A ground-state bootstrap for a spin-½ chain with XYY, YYX, XZ, ZX and X terms

Each site n ∈ ℤ has a spin ½, with Pauli matrices Xₙ, Yₙ, Zₙ, and

H = Σₙ [XₙYₙ₊₁Yₙ₊₂ + YₙYₙ₊₁Xₙ₊₂ − 0.5 (XₙZₙ₊₁ + ZₙXₙ₊₁) + 0.75 Xₙ].

Without a trial state, bound ⟨Xₙ⟩ and the energy per site, e, in every translation-invariant ground state.

Bounds are rounded outwards (lower ones down, upper ones up). Widths and percentages come from the printed bounds.

A ground state is stationary and no local operator A can lower its energy, so ⟨[H, A]⟩ = 0 and ⟨A†[H, A]⟩ ≥ 0. Here

[H, Xₙ] = 2i(−0.5Xₙ₋₁Yₙ − 0.5YₙXₙ₊₁ − Xₙ₋₂Yₙ₋₁Zₙ − Xₙ₋₁ZₙYₙ₊₁ − Yₙ₋₁ZₙXₙ₊₁ − ZₙYₙ₊₁Xₙ₊₂),
[H, Yₙ] = 2i(0.75Zₙ + 0.5Xₙ₋₁Xₙ − 0.5Zₙ₋₁Zₙ + 0.5XₙXₙ₊₁ − 0.5ZₙZₙ₊₁ + Yₙ₋₂Yₙ₋₁Zₙ + ZₙYₙ₊₁Yₙ₊₂),
[H, Zₙ] = 2i(−0.75Yₙ + 0.5Zₙ₋₁Yₙ + 0.5YₙZₙ₊₁ + Xₙ₋₂Yₙ₋₁Xₙ − Yₙ₋₂Yₙ₋₁Yₙ + Xₙ₋₁XₙYₙ₊₁ + Yₙ₋₁XₙXₙ₊₁ + XₙYₙ₊₁Xₙ₊₂ − YₙYₙ₊₁Yₙ₊₂).

A semidefinite program over locally translation-invariant density matrices on four spins gives only ⟨Xₙ⟩ ≥ −1. Each line adds one equation, or the real part of one inequality, rescaled and with its strings translated to the origin. It was picked for its gain and brevity, from up to 12 violated ones tried at that step. Its value at the previous optimum and the program's new bound follow. Any last steps that gained almost nothing are left out.
- A = Y₁Z₂: ⟨2Z₁ − 4X₁X₂ + 3Y₁Y₂ − 3Z₁Z₂ − 4X₁X₃ + 4Y₁Y₃ − 2X₁X₂Z₃ − 2Y₁Y₂Z₃ + 2Z₁Z₂Z₃ − 4Y₁X₂Y₃X₄ + 4Y₁Y₂Y₃Y₄ − 4Y₁Y₂Z₃Z₄⟩ = 0 (was −8.00), and now ⟨Xₙ⟩ ≥ −0.818.
- A = Y₁: ⟨3Z₁ + 4X₁X₂ − 4Z₁Z₂ + 4Y₁Y₂Z₃ + 4Z₁Y₂Y₃⟩ = 0 (was 4.36), and now ⟨Xₙ⟩ ≥ −0.741.
- A = X₁Y₂: ⟨2X₁ − X₁Z₂ − 4Z₁X₃ + 2X₁X₂X₃ − 2X₁Y₂Y₃ − 2X₁Z₂Z₃ − 4X₁Y₂Z₃Y₄ + 4X₁Z₂Y₃Y₄⟩ = 0 (was −3.39), and now ⟨Xₙ⟩ ≥ −0.686.

Starting afresh from ⟨Xₙ⟩ ≤ 1:
- A = 2Z₁ − 2iX₁Y₂ + iY₁X₂: ⟨103X₁ − 34X₁Z₂ − 38Z₁X₂ + 8X₁Z₃ + 32X₁X₂X₃ + 100X₁Y₂Y₃ − 16X₁Z₂Z₃ + 76Y₁Y₂X₃ − 16Z₁Z₂X₃ + 32X₁Y₂Y₄ + 16Y₁Y₂X₄⟩ ≤ 0 (was 135.00), and now ⟨Xₙ⟩ ≤ 0.780.
- A = Y₁Z₂: ⟨2Z₁ − 4X₁X₂ + 3Y₁Y₂ − 3Z₁Z₂ − 4X₁X₃ + 4Y₁Y₃ − 2X₁X₂Z₃ − 2Y₁Y₂Z₃ + 2Z₁Z₂Z₃ − 4Y₁X₂Y₃X₄ + 4Y₁Y₂Y₃Y₄ − 4Y₁Y₂Z₃Z₄⟩ = 0 (was −6.76), and now ⟨Xₙ⟩ ≤ 0.615.
- A = Y₁: ⟨3Z₁ + 4X₁X₂ − 4Z₁Z₂ + 4Y₁Y₂Z₃ + 4Z₁Y₂Y₃⟩ = 0 (was 1.77), and now ⟨Xₙ⟩ ≤ 0.601.
- A = Y₁X₂: ⟨2X₁ − Z₁X₂ − 4X₁Z₃ + 2X₁X₂X₃ − 2Y₁Y₂X₃ − 2Z₁Z₂X₃ + 4Y₁Y₂Z₃X₄ − 4Y₁Z₂Y₃X₄⟩ = 0 (was 2.61), and now ⟨Xₙ⟩ ≤ 0.586.

Starting afresh from e ≤ 1.926:
- A = Z₁Y₂: ⟨3X₁ − X₁Z₂ − 3Z₁X₂ + 8X₁Y₂Y₃ + 4Y₁Y₂X₃⟩ ≤ 0 (was 9.77), and now e ≤ 0.543.
- A = Y₁ − 3Y₁Z₂: ⟨69X₁ − 76X₁Z₂ − 22Z₁X₂ + 76X₁Y₂Y₃ + 12X₁Z₂Z₃ + 148Y₁Y₂X₃ + 12Z₁X₂Z₃ − 24Y₁Y₂X₃Z₄⟩ ≤ 0 (was 104.45), and now e ≤ 0.235.
- A = 2Z₂ + iX₁Y₂ − 2iY₁X₂: ⟨103X₁ − 38X₁Z₂ − 34Z₁X₂ + 8Z₁X₃ + 32X₁X₂X₃ + 76X₁Y₂Y₃ − 16X₁Z₂Z₃ + 100Y₁Y₂X₃ − 16Z₁Z₂X₃ + 16X₁Y₃Y₄ + 32Y₁Y₃X₄⟩ ≤ 0 (was 55.67), and now e ≤ 0.197.

The state may be averaged over complex conjugation and over the Pauli strings that commute with H, which settles many equations. With the remaining ones that fit the window (for single strings A within it), and the inequalities of all A on k adjacent spins, the bounds are as follows. Widths are those of e, relative to the estimate |e| ≈ 1.872 from the trial state below.

spins | k | equations | ⟨Xₙ⟩ | e | width / |e| | time
3 | 1 | 1 | −0.878 to 0.785 | −2.355 to 0.001 | 126% | 0.05 s
4 | 2 | 5 | −0.673 to 0.570 | −1.926 to −0.144 | 95% | 0.1 s
5 | 3 | 22 | −0.607 to 0.295 | −1.88109 to −0.764 | 60% | 1 s
6 | 3 | 94 | −0.595 to 0.183 | −1.881 to −0.846 | 55% | 25 s

A matrix-product state of bond dimension 32 has ⟨Xₙ⟩ = −0.5899 and proves e ≤ −1.872. On five spins:

conditions | ⟨Xₙ⟩
equations only | −0.618 to 0.618
equations, k = 1 | −0.618 to 0.502
equations, k = 2 | −0.617 to 0.468
equations, k = 3 | −0.607 to 0.295
e ≤ −1.872 only | −0.630 to −0.508
equations, k = 3, e ≤ −1.872 | −0.596 to −0.548

The interval from commutators, of width 0.902, is 7.4 times wider than the one from the trial energy, of width 0.122. On five spins positivity alone gives e ≥ −1.88157, and commutators raise that to −1.88109, closing about 5% of its gap to −1.872. Without a trial state, the best bounds are −0.595 ≤ ⟨Xₙ⟩ ≤ 0.183 and −1.881 ≤ e ≤ −0.846. They come from the first table's row for six spins. The programs' certificates are not printed.